Uncertainty principles compared for a linear-plus-quadratic potential in four dimensions

(a) A particle in four dimensions has H = −∇² + V with V = 9r² − 4r (ħ²/2m = 1). E₀ is its lowest energy with angular momentum ℓ = 1. Find which inequalities for the kinetic energy T bound E₀, and how well.
(b) As in (a), with ℓ = 2.
(c) As in (a), with ℓ = 3.

Bounds are rounded outwards (lower ones down, upper ones up). Gaps and percentages come from the rounded numbers as printed.

(a) Writing ψ = rYf(r), with Y a spherical harmonic, makes f a radial function in 6 dimensions, with ∇²f = f″ + 5f′/r and weight r⁵.

The radial field r^q has divergence (q + 5)r^(q − 1), so Cauchy–Schwarz gives 4T⟨r^(2q)⟩ ≥ (q + 5)²⟨r^(q − 1)⟩². The power means ⟨r^k⟩^(1/k) grow with k.

Hardy, q = −1. T ≥ 4⟨1/r²⟩, so H ≥ U = 9r² − 4r + 4/r², and
  r²(U − 43/5) = 9r⁴ − 4r³ − 43r²/5 + 4 = 9(r² − 2r/9 − 7/12)² + (196/135)(r − 45/56)² + r²/270 ≥ 0
gives E₀ ≥ 43/5 = 8.6.

Coulomb, q = 0. With s = 1/⟨1/r⟩, T ≥ 25/(4s²). But ⟨r⟩ ≥ s points the wrong way for −4r, so the minimum of 9s² − 4s + 25/(4s²), about 11.23, is not shown to be a bound.

Heisenberg, q = 1. With s = √⟨r²⟩, T ≥ 9/s², while ⟨r²⟩ = s² and ⟨r⟩ ≤ s. So ⟨H⟩ ≥ F = 9s² − 4s + 9/s², and
  s²(F − 83/6) = 9s⁴ − 4s³ − 83s²/6 + 9 = 9(s² − 2s/9 − 7/8)² + (53/36)(s − 63/53)² + 99/3392 ≥ 0
gives E₀ ≥ 83/6 > 13.8333.

Upper bound. The mean energy of any trial state is at least E₀. The state f = e^(−a²r²/2) has ⟨rⁿ⁺²⟩/⟨rⁿ⟩ = (n + 6)/(2a²) and ⟨r⟩ = 15√π/(16a), and kinetic energy 3a². So ⟨H⟩ = 3a² + 27/a² − 15√π/(4a), which has a minimum near a = 1.64, and a = 13/8 gives E₀ ≤ 507/64 + 1728/169 − 30√π/13 < 14.0565.

So 13.8333 ≤ E₀ ≤ 14.0565, a gap of 1.5% of the height above the bottom of the well (14.5). Numerically (uncertified) E₀ ≈ 14.05231. On the same scale the lower bounds 8.6000 and 13.8333 miss it by 38% and 1.5%, and the upper by 0.029%.

(b) Writing ψ = r²Yf(r), with Y a spherical harmonic, makes f a radial function in 8 dimensions, with ∇²f = f″ + 7f′/r and weight r⁷.

The radial field r^q has divergence (q + 7)r^(q − 1), so Cauchy–Schwarz gives 4T⟨r^(2q)⟩ ≥ (q + 7)²⟨r^(q − 1)⟩².

Hardy, q = −1. T ≥ 9⟨1/r²⟩, so H ≥ U = 9r² − 4r + 9/r², and
  r²(U − 55/4) = 9r⁴ − 4r³ − 55r²/4 + 9 = 9(r² − 2r/9 − 7/8)² + (14/9)(r − 9/8)² + 9/64 ≥ 0
gives E₀ ≥ 55/4 = 13.75.

Coulomb, q = 0. With s = 1/⟨1/r⟩, T ≥ 49/(4s²). But ⟨r⟩ ≥ s points the wrong way for −4r, so the minimum of 9s² − 4s + 49/(4s²), about 16.56, is not shown to be a bound.

Heisenberg, q = 1. With s = √⟨r²⟩, T ≥ 16/s², while ⟨r²⟩ = s² and ⟨r⟩ ≤ s. So ⟨H⟩ ≥ F = 9s² − 4s + 16/s², and
  s²(F − 96/5) = 9s⁴ − 4s³ − 96s²/5 + 16 = 9(s² − 2s/9 − 6/5)² + (88/45)(s − 27/22)² + 26/275 ≥ 0
gives E₀ ≥ 96/5 = 19.2.

Upper bound. The state f = e^(−a²r²/2) has ⟨rⁿ⁺²⟩/⟨rⁿ⟩ = (n + 8)/(2a²) and ⟨r⟩ = 35√π/(32a), and kinetic energy 4a². So ⟨H⟩ = 4a² + 36/a² − 35√π/(8a), which has a minimum near a = 1.65, and a = 33/20 gives E₀ ≤ 1089/100 + 1600/121 − 175√π/66 < 19.4135.

So 19.2000 ≤ E₀ ≤ 19.4135, a gap of 1.1% of the height above the bottom of the well (19.9). Numerically (uncertified) E₀ ≈ 19.41174. On the same scale the lower bounds 13.7500 and 19.2000 miss it by 28% and 1.1%, and the upper by 0.0088%.

(c) Writing ψ = r³Yf(r), with Y a spherical harmonic, makes f a radial function in 10 dimensions, with ∇²f = f″ + 9f′/r and weight r⁹.

The radial field r^q has divergence (q + 9)r^(q − 1), so Cauchy–Schwarz gives 4T⟨r^(2q)⟩ ≥ (q + 9)²⟨r^(q − 1)⟩².

Hardy, q = −1. T ≥ 16⟨1/r²⟩, so H ≥ U = 9r² − 4r + 16/r², and
  r²(U − 96/5) = 9r⁴ − 4r³ − 96r²/5 + 16 = 9(r² − 2r/9 − 6/5)² + (88/45)(r − 27/22)² + 26/275 ≥ 0
gives E₀ ≥ 96/5 = 19.2.

Coulomb, q = 0. With s = 1/⟨1/r⟩, T ≥ 81/(4s²). But ⟨r⟩ ≥ s points the wrong way for −4r, so the minimum of 9s² − 4s + 81/(4s²), about 21.98, is not shown to be a bound.

Heisenberg, q = 1. With s = √⟨r²⟩, T ≥ 25/s², while ⟨r²⟩ = s² and ⟨r⟩ ≤ s. So ⟨H⟩ ≥ F = 9s² − 4s + 25/s², and
  s²(F − 74/3) = 9s⁴ − 4s³ − 74s²/3 + 25 = (s − 4/3)²(9s² + 20s + 50/9) + (64/9)(s − 35/24)² ≥ 0
gives E₀ ≥ 74/3 > 24.6666.

Upper bound. The state f = e^(−a²r²/2) has ⟨rⁿ⁺²⟩/⟨rⁿ⟩ = (n + 10)/(2a²) and ⟨r⟩ = 315√π/(256a), and kinetic energy 5a². So ⟨H⟩ = 5a² + 45/a² − 315√π/(64a), which has a minimum near a = 1.66, and a = 5/3 gives E₀ ≤ 125/9 + 81/5 − 189√π/64 < 24.8547.

So 24.6666 ≤ E₀ ≤ 24.8547, a gap of 0.74% of the height above the bottom of the well (25.3). Numerically (uncertified) E₀ ≈ 24.85159. On the same scale the lower bounds 19.2000 and 24.6666 miss it by 22% and 0.73%, and the upper by 0.012%.